Barta's bound for the Heisenberg model on a 12-site fragment of the square lattice

For 12 spins 1/2, H = Σ Sᵢ·Sⱼ over 16 bonds: 1–2, 1–4, 2–3, 2–5, 3–6, 4–5, 4–7, 5–6, 5–8, 6–9, 7–8, 8–9, 9–10, 9–11, 10–12, 11–12. Bound the lowest energy E with total Sᶻ = 0, and the step from E to the lowest energy with Sᶻ = 1.

Bounds are rounded outwards (lower ones down, upper ones up) unless marked “about”. Errors and the step's range come from the printed bounds.

Rotating the sublattice {1,3,5,7,9,12} by π about z (Marshall) makes every exchange element −1/2, so E ≥ min Hψ/ψ for any ψ > 0 on the 924 configurations with 6 spins down. By Lieb–Mattis the ground state has spin (6 − 6)/2 = 0, so E is its energy. If a counts antiparallel bonds, ψ = 1 has Hψ/ψ = 4 − a. As a is at most 16 and averages 16×2×6×6/(12×11) = 96/11, −12 ≤ E ≤ −4.727.

Take ψ = tᵃ with t = 1.3. Exchanging an antiparallel bond's spins adds −½t^(the change in a) to the diagonal energy. The worst configuration at each a:
a | configurations | down spins of the worst | Hψ/ψ
16 | 2 | {2,4,6,8,10,11} | −4 − ½(2t⁻² + 6t⁻³ + 2t⁻⁴ + 6t⁻⁵) ≥ −7.116
14 | 6 | {1,3,5,7,10,11} | −3 − ½(2 + 2t⁻¹ + 2t⁻² + 6t⁻³ + 2t⁻⁵) ≥ −6.996
13 | 16 | {1,5,6,7,10,11} | −2.5 − ½(t + 5t⁻¹ + 4t⁻² + 3t⁻³) ≥ −6.940
12 | 36 | {2,5,6,7,10,11} | −2 − ½(3t + 5t⁻¹ + 4t⁻²) ≥ −7.057
11 | 104 | {2,4,5,6,10,11} | −1.5 − ½(t⁵ + t + 5t⁻¹ + 4t⁻²) ≥ −7.113
10 | 120 | {2,3,4,7,10,11} | −1 − ½(2t³ + 2t + 2 + 2t⁻¹ + 2t⁻²) ≥ −6.858
9 | 200 | {1,3,6,7,9,10} | −0.5 − ½(t⁵ + 2t² + 2t + 4t⁻¹) ≥ −6.885
8 | 232 | {1,4,6,9,10,11} | −½(t⁵ + t³ + 4t + 2) ≥ −6.555
7 | 100 | {2,5,6,8,9,10} | 0.5 − ½(t⁵ + t⁴ + t³ + t² + 2t + t⁻¹) ≥ −6.413
6 | 78 | {3,6…10} | 1 − ½(t⁴ + 4t³ + t²) ≥ −5.668
5 | 24 | {2,3,5,6,8,9} | 1.5 − ½(t⁵ + 2t³ + 2t²) ≥ −4.244
4 | 2 | {1…5,7} | 2 − ½(4t) ≥ −0.600
3 | 4 | {1…6} | 2.5 − ½(2t⁵ + t³) ≥ −2.312
So E ≥ −7.116. Raising t worsens the row a = 11, and lowering it a = 16. Numerically, those values of a hold 20% and 17% of the true state's weight.

For comparison, H is the sum of the stars of 2 and 4 bonds around {1,3,5,7,9,12}, with the minima −(2 + 2)/4 and −(4 + 2)/4, so E ≥ −4×1 − 2×1.5 = −7.

The eigenvector certifies −6.45892 ≤ E ≤ −6.45891. Barta's and Rayleigh's bounds, each optimized, with parameters counted after symmetry and errors relative to that upper end:
  tᵃ (1 parameter): −7.114 (10%) and −6.154 (4.7%)
  a factor per bond (8 parameters): −6.884 (6.6%) and −6.263 (3.0%)
  + pairs at distance 2 (20 parameters, 0.1 s): −6.678 (3.4%) and −6.417 (0.65%)
  + all pairs (27 parameters, 0.1 s): −6.609 (2.3%) and −6.437 (0.34%)
Rayleigh's best t is about 1.451, and at its unrounded value Barta's bound is about −9.3.

With 5 spins down, such functions give [−6.193, −5.946]. So by them alone the singlet–triplet gap lies between −6.193 + 6.437 = 0.244 and −5.946 + 6.609 = 0.663. That sector's eigenvector certifies [−5.96505, −5.96504], and the two eigenvectors narrow the difference to [0.49386, 0.49388].